The ground-state spin of Fe₁₀ as a polyhedron of 4 triangles and 6 quadrilaterals

All 10 sites are Fe³⁺ (s = 5/2). H = Σ J Sᵢ·Sⱼ over 18 bonds (model values, cm⁻¹):
J = 50 on the path 1–2–…–10, 1–7, 1–9, 2–10, 3–7, 3–10, 4–7, 5–10, 6–8, 8–10
Without diagonalizing, which total spin from 0 to 25 has the least energy E(S)? M is the total Sᶻ.

Bounds are rounded outwards (lower ones down, upper ones up). Differences and the percentage come from the printed bounds.

Lieb–Mattis fails on the loop 2–3–10–2, with its 3 antiferromagnetic bonds. A best collinear state turns 2, 5, 7, 9 down and frustrates 3–4, 3–10, 6–8, 8–10, for an energy −5625 + 2×1250 = −3125 and |M| = 5. Others tie with it at |M| = 0.

S(A) sums the spins on the sites A, and a ⊗ b → c gives the sizes of two spins and of their sum. In a coupled state Sᵢ acts as gᵢS(A) (projection theorem), with g = 1 at first. Joining A to B adds the energy K times the product S(A)·S(B), where K = Σ J gᵢgⱼ over the bonds between them:
  Align S(2,7,9) to 15/2: g = 1/3.
  Align S(3,8) to 5: g = 1/2.
  Align S(4,6,10) to 15/2: g = 1/3.
  S₁ with S(2,7,9), 5/2 ⊗ 15/2 → 5: product (30 − 8.75 − 63.75)/2 = −21.25, K = 3×50×(1/3) = 50, energy −1062.5; g scales by (8.75 − 21.25)/30 = −5/12 and 17/12.
  S(4,6,10) with S₅, 15/2 ⊗ 5/2 → 5: product (30 − 63.75 − 8.75)/2 = −21.25, K = 3×50×(1/3) = 50, energy −1062.5; g scales by (63.75 − 21.25)/30 = 17/12 and −5/12.
  S(1,2,7,9) with S(3,8), 5 ⊗ 5 → 5: product (30 − 30 − 30)/2 = −15, K = 4×50×(17/36)×(1/2) = 425/9, energy −2125/3; g scales by 1/2 and 1/2.
  S(1,2,3,7,8,9) with S(4,5,6,10), 5 ⊗ 5 → 0: product (0 − 30 − 30)/2 = −30, K = 4×50×(17/72)×(17/36) + 4×50×(1/4)×(17/36) = 14875/324, energy −74375/54.
So min E ≤ −2×1062.5 − 2125/3 − 74375/54 < −4210.6, with S = 0. A matrix-product state certifies E(0) ≤ −4287.9. Any sector with a lower bound above that is out.

Split H − 200M into solvable pieces, whose minima add up to a lower bound. M′ is a piece's own M:
  50 S₁·S₂ − 100M′ is least at 5/2 ⊗ 5/2 → 1: 50×(−7.75) − 100×1 = −487.5; likewise S₁·S₉, S₄·S₅ and S₅·S₆
  50 S₁·S₇ is least at 5/2 ⊗ 5/2 → 0: 50×(−8.75) = −437.5; likewise S₅·S₁₀
  25 S(2,3,10)² − 100M′ is least at spin 3/2: 25×3.75 − 100×(3/2) = −56.25; likewise S(3,4,7)², S(6,7,8)² and S(8,9,10)²
The pieces' fields total 2×100 = 200 on every site. Subtract the squares' s(s+1) terms, 2625. The sum is −4×487.5 − 2×437.5 − 4×56.25 − 2625 = −5675, so at M = S, E(S) ≥ −5675 + 200S. That reaches −4287.9 at S ≈ 6.94, and excludes S ≥ 7.

A moment bound minimizes ⟨H⟩ requiring only ⟨O†O⟩ ≥ 0 for spin polynomials O of a given degree (at degree 3, scalars and vectors on connected sites), and that S² acts as S(S+1) in the moments used. Optimality adds two facts about a sector's lowest state: ⟨[H, Sᵢ·Sⱼ×Sₖ]⟩ = 0, and ⟨[O, [H, O]]⟩ ≥ 0 for O = Σ c Sᵢ·Sⱼ. Certified bounds on E(S) (costs are for S = 0), with a dash where one wasn't run:
S | multiplets | degree 1 (16 moments, <0.1 s) ≥ | degree 2 (308, 0.2 s) ≥ | + optimality (308, 0.3 s) ≥ | + degree 3 (2151, 6 s) ≥ | trial ≤
0 | 70,146 | −5250.1 | −4326.6 | −4320.2 | −4291.7 | −4287.9
1 | 204,050 | −5225.1 | −4306.3 | −4299.0 | −4269.5 | −4262.5
2 | 319,725 | −5175.1 | −4258.2 | – | – | –
3 | 407,925 | −5100.1 | −4183.9 | – | – | –
4 | 463,155 | −5000.1 | −4083.6 | – | – | –
5 | 484,155 | −4875.1 | −3957.1 | – | – | –
6 | 473,670 | −4725.1 | −3804.3 | – | – | –
7 | 437,590 | −4550.1 | −3625.2 | – | – | –
The spins not listed are already excluded.

Degree 1 removes none; degree 2 removes S = 2 to 6; optimality removes none; degree 3 removes S = 1. E(0) is enclosed to 3.8 cm⁻¹ (0.089% of 4287.9). So the ground state has S = 0. The lowest level of another spin lies between −4269.5 + 4287.9 = 18.4 and −4262.5 + 4291.7 = 29.2 cm⁻¹ higher.

Uncertified, symmetrized ⟨Sᵢ·Sⱼ⟩ at S = 0 in the last relaxation (trial state in brackets), for one bond of each symmetry class: −7.10 (−7.10) on 1–2, −6.70 (−6.71) on 1–7, −3.94 (−3.92) on 2–3, −3.62 (−3.61) on 2–10, −3.44 (−3.45) on 3–7.